A strict-correlation bound on the ground state of four electrons hopping on 8 sites of a square lattice

A finite lattice model has four spin-½ electrons, at most two per site. The sites are A (1,0), B (2,0), C (1,1), D (2,1), E (0,2), F (1,2), G (2,2), H (2,3):

    A B
    C D
  E F G
      H

The Coulomb pair energy 100/r is rounded to w = 100, 71, 50, 45, 35, 33, 32 at squared distances r² = 1, 2, 4, 5, 8, 9, 10. A pair on one site has w = 150. A trap 30r² around C gives the rounded site energies v = A 30, B 60, C 0, D 30, E 60, F 30, G 60, H 150. With n_i counting the particles on site i, the Hamiltonian is Ĥ = T + Σ v_i n_i + W, where W is the total repulsion and T hops with amplitude −t = −15 along the bonds AB, AC, BD, CD, CF, DG, EF, FG, GH. E₀ is its lowest eigenvalue.

Bounds are rounded outwards (lower ones down, upper ones up). Gaps come from the printed numbers.

The pair energies are
    A   B   C   D   E   F   G   H
A 150 100 100  71  45  50  45  32
B     150  71 100  35  45  50  33
C         150 100  71 100  71  45
D             150  45  71 100  50
E                 150 100  50  45
F                     150 100  71
G                         150 100
H                             150

Upper bounds. Without hopping, the best configuration (list of occupied sites) is BCEG, with repulsion 71 + 35 + 50 + 71 + 71 + 50 = 348 and site energy 180, so E₀ ≤ 528. A trial vector from diagonalizing 784 states of least |S_z| gives E₀ ≤ 464.58, with ⟨n⟩ = A 0.82, B 0.44, C 0.43, D 0.38, E 0.89, F 0.35, G 0.65, H 0.05 (rounding makes them total 4.01). Gaps are relative to the 63.42 that hopping gains.

Lower bounds. For any potential u, Ĥ = (T + Σ (v_i + u_i) n_i) + (W − Σ u_i n_i). The first part describes free fermions, and is at least the sum of its lowest filled levels, which are rounded down here. The second is classical, and is at least its minimum over the 266 configurations.
1. Take u = 0. The filled levels sum to −2·17.50 + 2·20.76 = 6.52. The classical minimum is 288, at ADEH. So E₀ ≥ 294.52 (gap 268%).
2. Take u = −v, which leaves bare hopping. The filled levels sum to −2·37.99 − 2·20.21 = −116.40. The classical minimum is 348 + 180 = 528, at BCEG. So E₀ ≥ 411.60 (gap 84%).
3. Take the mean field of the trial occupations, Σ_{j≠i} w_ij ⟨n_j⟩ + 75⟨n_i⟩, rounded and shifted: u = (51, 52, 117, 93, 23, 102, 48, 0). The filled levels sum to 2·67.64 + 2·77.75 = 290.78. The classical minimum is 365 − 271 = 94, at BCFH. So E₀ ≥ 384.78 (gap 126%).
4. Maximize over u, which is Kohn–Sham theory with the strictly correlated functional, and round: u = (79, 56, 114, 81, 41, 94, 50, 0). The filled levels sum to 2·75.72 + 2·92.20 = 335.84. The classical minimum is 382 − 295 = 87, at ADEF (tied with ADEH and BCEG). So E₀ ≥ 422.84 (gap 66%).

Before u is rounded, mixtures of the free ground states and of the classical minima share one density, A 0.55, B 0.45, C 0.45, D 0.55, E 1.00, F 0.53, G 0.45, H 0.02 (uncertified). The determinant of the filled levels is itself a trial state, with energy at most 502.4. The gap of 41.74 has two sources: the trial vector lies 16.03 above step 4's sum of levels and 25.71 above its classical minimum. Eight of the vector's likeliest configurations are
configuration | repulsion W | Σu | W − Σu above its minimum | probability
ACEG | 100 + 45 + 45 + 71 + 71 + 50 = 382 | 284 | 11 | 0.129
ADEG | 71 + 45 + 45 + 45 + 100 + 50 = 356 | 251 | 18 | 0.113
ABEG | 100 + 45 + 45 + 35 + 50 + 50 = 325 | 226 | 12 | 0.109
BCEG | 71 + 35 + 50 + 71 + 71 + 50 = 348 | 261 | 0 | 0.109
ADEF | 71 + 45 + 50 + 45 + 71 + 100 = 382 | 295 | 0 | 0.075
ABEF | 100 + 45 + 50 + 35 + 45 + 100 = 375 | 270 | 18 | 0.039
AAEG | 150 + 45 + 45 + 45 + 45 + 50 = 380 | 249 | 44 | 0.039
ACDE | 100 + 71 + 45 + 100 + 71 + 45 = 432 | 315 | 30 | 0.029

Changing the hopping, with u optimized anew and each gap relative to that hopping's gain:
t | E₀ ≥, with u = 0 | E₀ ≥, best u | E₀ ≤ | gap
2 | 346.7 | 515.91 | 525.90 | 476%
5 | 340.6 | 494.61 | 516.51 | 191%
15 | 294.5 | 422.84 | 464.58 | 66%
20 | 263.7 | 386.79 | 432.97 | 49%
50 | 51.2 | 166.60 | 218.97 | 17%
200 | −1094.9 | −985.80 | −928.78 | 3.9%